The ground-state spin of spins 2 and 5/2 on a polyhedron of 4 triangles and 10 quadrilaterals

Sites 1…10, 12, 14 have spin s = 2; sites 11, 13 have spin s = 5/2. H = Σ J Sᵢ·Sⱼ over 26 bonds:
J = 2 on 1–2, 1–4, 2–3, 2–12, 3–4, 4–5, 5–6, 6–7, 7–8, 7–10, 8–9, 9–10, 9–14, 12–14
J = 1 on 1–11, 3–13, 5–11, 5–13, 6–11, 6–13, 8–13, 10–11, 11–12, 11–14, 12–13, 13–14
Without diagonalizing, which total spin from 0 to 29 has the least energy E(S)? M is the total Sᶻ.

Bounds are rounded outwards (lower ones down, upper ones up). Differences and the percentage come from the printed bounds.

Lieb–Mattis fails on the loop 5–6–11–5, with its 3 antiferromagnetic bonds. A best collinear state turns 2, 4, 7, 9, 11, 13 down and frustrates 5–6, 12–14, for an energy −172 + 2×16 = −140 and |M| = 3. A matrix-product state certifies E(1) ≤ −160.53. Any sector with a lower bound above that is out.

Split H − 7.5M into solvable pieces, whose minima add up to a lower bound. S(A) sums the spins on the sites A, and a ⊗ b → c gives the sizes of two spins and of their sum. M′ is a piece's own M:
  2 S₂·S₁₂ − 2.5M′ is least at 2 ⊗ 2 → 1: 2×(−5) − 2.5×1 = −12.5; likewise S₄·S₅, S₆·S₇ and S₉·S₁₄
  S₁₁·S(1,10) − 2.5M′ is least at 5/2 ⊗ 4 → 3/2: −12.5 − 2.5×(3/2) = −16.25; likewise S₁₃·S(3,8)
  0.5 S(5,6,11)² − 2.5M′ is least at spin 3/2: 0.5×3.75 − 2.5×(3/2) = −1.875; likewise S(5,6,13)², S(11,12,14)² and S(12,13,14)²
  2 S(1,3)·S(2,4) − 5M′ is least at 4 ⊗ 4 → 2: 2×(−17) − 5×2 = −44; likewise S(7,9)·S(8,10)
Bonds in several pieces get their full J: 2×1 = 2 on 5–6 (and bonds equivalent by symmetry). The pieces' fields total 5 + 2.5 = 7.5 on 1, 2, 3, 4, 7, 8, 9, 10; 3×2.5 = 7.5 on 5, 6, 11, 12, 13, 14. Subtract the squares' s(s+1) terms, 41.5. The sum is −4×12.5 − 2×16.25 − 4×1.875 − 2×44 − 41.5 = −219.5, so at M = S, E(S) ≥ −219.5 + 7.5S. That reaches −160.53 at S ≈ 7.86, and excludes S ≥ 8.

A moment bound minimizes ⟨H⟩ requiring only ⟨O†O⟩ ≥ 0 for spin polynomials O of a given degree (at degree 3, scalars and vectors on connected sites), and that S² acts as S(S+1) in the moments used. Optimality adds two facts about a sector's lowest state: ⟨[H, Sᵢ·Sⱼ×Sₖ]⟩ = 0, and ⟨[O, [H, O]]⟩ ≥ 0 for O = Σ c Sᵢ·Sⱼ. Certified bounds on E(S) (costs are for S = 1), with a dash where one wasn't run:
S | multiplets | degree 1 (22 moments, <0.1 s) ≥ | degree 2 (683, 1 s) ≥ | + optimality (683, 2 s) ≥ | + degree 3 (4036, 37 s) ≥ | trial ≤
0 | 1.0×10⁷ | −207.06 | −160.71 | −160.55 | −159.82 | −159.59
1 | 2.9×10⁷ | −209.27 | −161.56 | −161.42 | −160.74 | −160.53
2 | 4.6×10⁷ | −209.46 | −161.28 | −161.16 | −160.57 | −160.25
3 | 5.8×10⁷ | −208.13 | −159.64 | – | – | –
4 | 6.6×10⁷ | −205.17 | −156.62 | – | – | –
5 | 6.9×10⁷ | −201.44 | −152.78 | – | – | –
6 | 6.8×10⁷ | −196.96 | −148.15 | – | – | –
7 | 6.3×10⁷ | −191.73 | −142.74 | – | – | –
The spins not listed are already excluded.

Degree 1 removes none; degree 2 removes S = 3 to 7; optimality removes none; degree 3 removes S = 0. E(1) is enclosed to 0.21 (0.13% of 160.53). The bounds don't decide between S = 1 and 2. The trial energy for S = 2 is 0.28 above that for 1, and E(2) is enclosed to 0.32. The collinear 3 is ruled out.

Uncertified mean ⟨Sᶻᵢ⟩ at M = S = 1 in the last relaxation (trial state in brackets): 0.95 (0.95) on {1,3,8,10}, −0.81 (−0.82) on {2,4,7,9}, 0.73 (0.74) on {5,6,12,14}, −1.24 (−1.24) on {11,13}.